Checking a proposed bound for a compass model in a field on an open chain of three sites

Each site has a spin ½ with Pauli matrices X, Y, Z, and a string is a product of these. A bound on the lowest eigenvalue E₀ is claimed by adding the numbered lines. Is the proof sound, and is the claim true?
  (a) H = −4X₁X₂ − 3Z₂Z₃ − X₁ − X₂ − X₃ − Z₁ − 2Z₂ − 2Z₃
    (1) −3Z₂Z₃ − 2Z₂ − 2Z₃ ≥ −3, as the strings commute, and their product keeps the three terms from all being negative
    (2) −X₁ ≥ −1
    (3) −Z₁ − 4X₁X₂ ≥ −√17, as these anticommute
    (4) −X₂ ≥ −1
    (5) −X₃ ≥ −1
    Claim: E₀ ≥ −6 − √17
  (b) H = −X₁X₂ − Z₂Z₃ − X₁ − X₂ − X₃ − 2Z₁ − 2Z₂ − 2Z₃
    (1) −X₁ − 2Z₁ ≥ −2, as when one string is ±1 the rest have mean 0
    (2) −X₂ − 2Z₂ ≥ −√5, as these anticommute
    (3) −X₁X₂ − Z₂Z₃ ≥ −1, as when one string is ±1 the rest have mean 0
    (4) −X₃ − 2Z₃ ≥ −√5, as these anticommute
    Claim: E₀ ≥ −3 − 2√5
  (c) H = −2Z₁Z₂ − 2X₂X₃ − X₁ − X₂ − X₃ − 2Z₁ − 2Z₂ − 2Z₃
    (1) −X₁ − 2Z₁ ≥ −√5, as these anticommute
    (2) −X₂ ≥ −1
    (3) −2Z₂ − 2Z₁Z₂ − 2X₂X₃ ≥ −2√3, as these anticommute
    (4) −X₃ − 2Z₃ ≥ −√5, as these anticommute
    Claim: E₀ ≥ −1 − 2√3 − 2√5
  (d) H = −X₁X₂ − Z₂Z₃ − X₁ − 2X₂ − X₃ − 2Z₁ − 2Z₂ − 2Z₃
    (1) −X₁ − 2Z₁ ≥ −√5, as these anticommute
    (2) −2X₂ − 2Z₂ ≥ −2√2, as these anticommute
    (3) −X₁X₂ − Z₂Z₃ ≥ −√2, as these anticommute
    (4) −X₃ − 2Z₃ ≥ −√5, as these anticommute
    Claim: E₀ ≥ −3√2 − 2√5

Proved bounds are rounded outwards (lower ones down, upper ones up). Percentages come from the rounded numbers as printed.

(a) Line by line:
(1) (−Z₂Z₃)(−Z₂) = Z₃, so when the first two terms are negative the third is negative too. The least value is −7, not −3.
(2) (−X₁)² = 1, so the minimum is −1.
(3) (−Z₁ − 4X₁X₂)² = 17, so the minimum is −√17.
(4) (−X₂)² = 1, so the minimum is −1.
(5) (−X₃)² = 1, so the minimum is −1.
The left sides add up to H. With line (1) corrected, the argument proves only E₀ ≥ −7 − 1 − √17 − 1 − 1 = −10 − √17 ≥ −14.1232, against the claimed −6 − √17 ≈ −10.1231.

For an upper bound, take these blocks side by side (unnormalized, with Z = 1 on ↑):
  3|↑↑⟩ + |↑↓⟩ + 2|↓↑⟩ + |↓↓⟩ on sites 1 and 2, with ⟨X₁⟩ = 14/15, ⟨Z₁⟩ = 1/3, ⟨X₂⟩ = ⟨X₁X₂⟩ = 2/3, ⟨Z₂⟩ = 11/15
  7|↑⟩ + |↓⟩ on site 3, with ⟨X₃⟩ = 7/25, ⟨Z₃⟩ = 24/25
A term's mean is the product of its parts' means in the blocks. This gives ⟨H⟩ = −4·(2/3) − 3·(11/15)·(24/25) − 14/15 − 2/3 − 7/25 − 1/3 − 2·(11/15) − 2·(24/25) = −3892/375 ≤ −10.3786. That is below the claimed bound, so the claim is false.

Hence −14.1232 ≤ E₀ ≤ −10.3786, a gap of 36% of the trial energy's depth below the spectrum's mean (at 0). Numerically (uncertified) E₀ ≈ −10.4141, so the lower bound has over 99% of the slack.

(b) Line by line:
(1) (−X₁ − 2Z₁)² = 5, so the minimum is −√5, not −2. It is reached where no one string is ±1.
(2) (−X₂ − 2Z₂)² = 5, so the minimum is −√5.
(3) (−X₁X₂ − Z₂Z₃)² = 2, so the minimum is −√2, not −1. It is reached where no one string is ±1.
(4) (−X₃ − 2Z₃)² = 5, so the minimum is −√5.
The left sides add up to H. With lines (1) and (3) corrected, the argument proves only E₀ ≥ −√5 − √5 − √2 − √5 = −√2 − 3√5 ≥ −8.1225, against the claimed −3 − 2√5 ≈ −7.4721.

For an upper bound, take these blocks side by side:
  7|↑↑⟩ + 2|↑↓⟩ + 2|↓↑⟩ + |↓↓⟩ on sites 1 and 2, with ⟨X₁⟩ = ⟨X₂⟩ = 16/29, ⟨Z₁⟩ = ⟨Z₂⟩ = 24/29, ⟨X₁X₂⟩ = 11/29
  5|↑⟩ + |↓⟩ on site 3, with ⟨X₃⟩ = 5/13, ⟨Z₃⟩ = 12/13
This gives ⟨H⟩ = −11/29 − (24/29)·(12/13) − 16/29 − 16/29 − 5/13 − 2·(24/29) − 2·(24/29) − 2·(12/13) = −2936/377 ≤ −7.7877. That is below the claimed bound, so the claim is false.

Hence −8.1225 ≤ E₀ ≤ −7.7877, a gap of 4.3% of the trial energy's depth below the spectrum's mean (at 0). Numerically E₀ ≈ −7.8201, so the lower bound has 90% of the slack.

(c) Line by line:
(1) (−X₁ − 2Z₁)² = 5, so the minimum is −√5.
(2) (−X₂)² = 1, so the minimum is −1.
(3) Z₂ and Z₁Z₂ commute, and leave the cross term 2(−2Z₂)(−2Z₁Z₂) = 8Z₁. The square is 12 + 8Z₁, so the minimum is −2√5, not −2√3.
(4) (−X₃ − 2Z₃)² = 5, so the minimum is −√5.
The left sides add up to H. With line (3) corrected, the argument proves only E₀ ≥ −√5 − 1 − 2√5 − √5 = −1 − 4√5 ≥ −9.9443, against the claimed −1 − 2√3 − 2√5 ≈ −8.9362.

For an upper bound, take these blocks side by side:
  7|↑⟩ + |↓⟩ on site 1, with ⟨X₁⟩ = 7/25, ⟨Z₁⟩ = 24/25
  5|↑↑⟩ + 2|↑↓⟩ + |↓↑⟩ + |↓↓⟩ on sites 2 and 3, with ⟨X₂⟩ = ⟨X₂X₃⟩ = 14/31, ⟨Z₂⟩ = 27/31, ⟨X₃⟩ = 22/31, ⟨Z₃⟩ = 21/31
This gives ⟨H⟩ = −2·(24/25)·(27/31) − 2·(14/31) − 7/25 − 14/31 − 22/31 − 2·(24/25) − 2·(27/31) − 2·(21/31) = −7001/775 ≤ −9.0335. That is below the claimed bound, so the claim is false.

Hence −9.9443 ≤ E₀ ≤ −9.0335, a gap of 10% of the trial energy's depth below the spectrum's mean (at 0). Numerically E₀ ≈ −9.0651, so the lower bound has 97% of the slack.

(d) Line by line:
(1) (−X₁ − 2Z₁)² = 5, so the minimum is −√5.
(2) (−2X₂ − 2Z₂)² = 8, so the minimum is −2√2.
(3) (−X₁X₂ − Z₂Z₃)² = 2, so the minimum is −√2.
(4) (−X₃ − 2Z₃)² = 5, so the minimum is −√5.
The left sides add up to H. So the proof is sound, and E₀ ≥ −3√2 − 2√5 ≥ −8.7148.

For an upper bound, take these blocks side by side:
  6|↑↑⟩ + 2|↑↓⟩ + 2|↓↑⟩ + |↓↓⟩ on sites 1 and 2, with ⟨X₁⟩ = ⟨X₂⟩ = 28/45, ⟨Z₁⟩ = ⟨Z₂⟩ = 7/9, ⟨X₁X₂⟩ = 4/9
  5|↑⟩ + |↓⟩ on site 3, with ⟨X₃⟩ = 5/13, ⟨Z₃⟩ = 12/13
This gives ⟨H⟩ = −4/9 − (7/9)·(12/13) − 28/45 − 2·(28/45) − 5/13 − 2·(7/9) − 2·(7/9) − 2·(12/13) = −4897/585 ≤ −8.3709.

Hence −8.7148 ≤ E₀ ≤ −8.3709, a gap of 4.1% of the trial energy's depth below the spectrum's mean (at 0). Numerically E₀ ≈ −8.3835, so the lower bound has 96% of the slack.